Nine neutrons in the 0i13/2 shell with pairing and a quadrupole force: bounds on the lowest I = 3/2 level

Nine neutrons occupy one j = 13/2 orbit, a finite basis of 14 states, as in the simplest model of ¹⁹¹Pb on a ¹⁸²Pb core. In MeV,
H = −5 n₀ − 0.82 n₂ − 0.44 n₄ + 0.02 n₆ + 0.41 n₈ + 0.48 n₁₀ − 0.05 n₁₂,
where n_J counts the pairs of angular momentum J = 0, 2, …, 12. The pair energies are those of a quadrupole–quadrupole attraction, rounded, with a further 4 MeV of attraction for J = 0. Bound E, the lowest of the three levels with total spin I = 3/2.

Bounds are rounded outwards (lower ones down, upper ones up), and the certificate's collected terms down. Gaps and percentages come from the printed numbers.

⟨H⟩ depends only on the mean n_J ≥ 0, so minimizing it under any conditions that every state obeys bounds E from below. There are 9·8/2 = 36 pairs, so E ≥ 36·(−5) = −180. Written as a sum over pairs, I² fixes X = 6 n₂ + 20 n₄ + 42 n₆ + 72 n₈ + 110 n₁₀ + 156 n₁₂ at I(I + 1) + 9·7·j(j + 1) = 15/4 + 12285/4 = 3075. These sum rules give −82.43, at n₀ = 847/52 and n₁₂ ≈ 19.71.

The square of the rank-k multipole operator (k = 2, …, 13) can't be negative. Recoupled into pairs, it is G_k = 9 + 2 Σ R_k(J) n_J ≥ 0, with R_k(J) = −14{13/2 13/2 J; 13/2 13/2 k} (a 6j symbol). The five holes form pairs too. In a channel of w = 2J + 1 states, reordering the operators counts h_J = n_J + w(1 − 2·9/14) ≥ 0 of them, so n₀ ≥ 2/7, n₂ ≥ 10/7, n₄ ≥ 18/7, n₆ ≥ 26/7, n₈ ≥ 34/7, n₁₀ ≥ 6 and n₁₂ ≥ 50/7. With v particles unpaired (the seniority), the quasi-spin Casimir gives n₀ = (9 − v)(7 − v)/28. The levels divide into 1 with v = 3 and 2 with v = 5, so n₀ ≤ 6/7.

Of these 20 inequalities the minimum violates twelve. Each step imposes the violated one that raises the bound most. Only the closest runners-up are named, and bounds come from the unrounded minima.
1. Imposing n₀ ≤ 6/7 gives E ≥ −18.41, at n₀ = 6/7, n₂ ≈ 16.05 and n₁₂ ≈ 19.09. In its place, G₁₃ (which was −24) would give −19.11, G₃ (which was −38) would give −26.42 and G₇ (which was −28) would give −36.04.
2. G₃ = 9 − (48620 n₀ + 31603 n₂ + 2105 n₄ − 19994 n₆ − 16654 n₈ + 10725 n₁₀ + 17303 n₁₂)/24310 is −27.2 there. Imposing G₃ ≥ 0 gives E ≥ −10.33, at n₀ = 6/7, n₄ ≈ 12.17, n₆ ≈ 6.59 and n₁₂ ≈ 16.38. In its place, G₁₃ (which was −14) would give −11.66, n₁₀ ≥ 6 would give −13.81 and n₈ ≥ 34/7 would give −14.08.
3. Imposing n₁₀ ≥ 6 gives E ≥ −6.50, at n₀ = 6/7, n₄ ≈ 10.44, n₆ ≈ 6.24, n₁₀ = 6 and n₁₂ ≈ 12.46. In its place, G₄ (which was −17) would give −7.04.
4. Imposing n₈ ≥ 34/7 gives E ≥ −5.03, at n₀ = 6/7, n₄ ≈ 11.51, n₆ ≈ 1.38, n₈ = 34/7, n₁₀ = 6 and n₁₂ ≈ 11.39. In its place, G₄ (which was −8.5) would give −5.14.
5. G₄ = 9 + (7956 n₀ + 3519 n₂ − 2263 n₄ − 3006 n₆ + 1494 n₈ + 2349 n₁₀ − 3861 n₁₂)/3978 is −2.6 there. Imposing G₄ ≥ 0 gives E ≥ −4.69, at n₀ = 6/7, n₂ ≈ 2.04, n₄ ≈ 7.10, n₆ ≈ 3.97, n₈ = 34/7, n₁₀ = 6 and n₁₂ ≈ 11.18. In its place, n₆ ≥ 26/7 would give −4.73.
Now all 20 hold. For a certificate, subtract the conditions with rounded multipliers, collect terms, and give all 36 pairs the lowest coefficient:
H ≥ H − 4.007 (6/7 − n₀) − 0.4085 G₃ − 0.454 h₁₀ − 0.1465 h₈ − 0.1289 G₄ − 0.005126 (X − 3075)
≥ 10.9268 − 0.4338 n₀ − 0.4338 n₂ − 0.4339 n₄ − 0.4339 n₆ − 0.4339 n₈ − 0.4338 n₁₀ − 0.4338 n₁₂
≥ 10.9268 − 36·0.4339 ≥ −4.70. The unrounded certificate, which isn't printed, proves the stronger −4.69.
Leaving out one group at a time, the linear program falls to −9.61 without seniority, to −6.25 without the odd-rank G_k, to −5.45 without the hole pairs and to −4.73 without the even-rank G_k.

Trial states in this sector bound E from above. The one of seniority 3, with n_J ≈ 0.86, 1.83, 3.10, 6.80, 6.96, 7.64, 8.81, gives E ≤ −0.93. One of greatest G₂, with n_J ≈ 0.30, 2.47, 4.48, 5.07, 6.76, 8.02, 8.90, gives E ≤ 0.80. The best I = 3/2 vector in 101 determinants (60 ms), with n_J ≈ 0.85, 1.79, 3.20, 6.81, 6.92, 7.53, 8.90, gives E ≤ −0.98. The best vector's excess of 3.72 MeV over −4.70 comes from the certificate's terms (multiplier times value in the unrounded state), led by 0.4085·5.38 for G₃ (59%), 0.454·1.53 for h₁₀ (19%), 0.1289·3.72 for G₄ (13%) and 0.1465·2.06 for h₈ (8%).

For O of the form a†a†a† (T1) or a†a†a (T2), the three-body terms of O†O + OO† ≥ 0 cancel, which leaves 34 matrix conditions on the n_J, of size ≤ 7. Step 5 violates 17, above all T2 at rank 19/2. That one implies 14 n₀ − 30 n₂ − 46 n₄ + 34 n₆ + 68 n₈ + 29 n₁₀ − 39 n₁₂ ≥ 0, where step 5 has −173, and this cut alone gives −4.45. With all 34, a minimum (uncertified) has n_J ≈ 0.86, 2.82, 4.53, 5.35, 5.44, 6.54, 10.46.
conditions | E ≥ | gap | time
sum rules | −82.43 | 1486% | <1 ms
linear program | −4.69 | 68% | 2 ms
+ T1 | −4.43 | 63% | 30 ms
+ T2 | −3.64 | 49% | 70 ms
Gaps to the upper bound are shares of the 5.48 MeV spread of the pair energies. So −3.64 ≤ E ≤ −0.98 MeV, with the lower bound from the T2 row, whose own certificate isn't printed.

Nearby spins have these numbers of levels, two lower bounds and upper bound.
I | levels | linear program | + T1, T2 | E ≤
1/2 | 1 | −2.42 | −1.36 | 0.49
3/2 | 3 | −4.69 | −3.64 | −0.98
5/2 | 5 | −4.67 | −3.61 | −1.29
7/2 | 5 | −4.63 | −3.58 | −1.23
9/2 | 7 | −4.59 | −3.52 | −2.37
11/2 | 7 | −4.53 | −3.46 | −2.94
13/2 | 8 | −7.77 | −6.73 | −5.69
15/2 | 8 | −4.39 | −3.27 | −2.19
The ground state lies at or below −5.69. Run on all 22 possible spins, listed or not, the linear program proves that it has I = 13/2, the least bound among the rest being −4.69 at I = 3/2.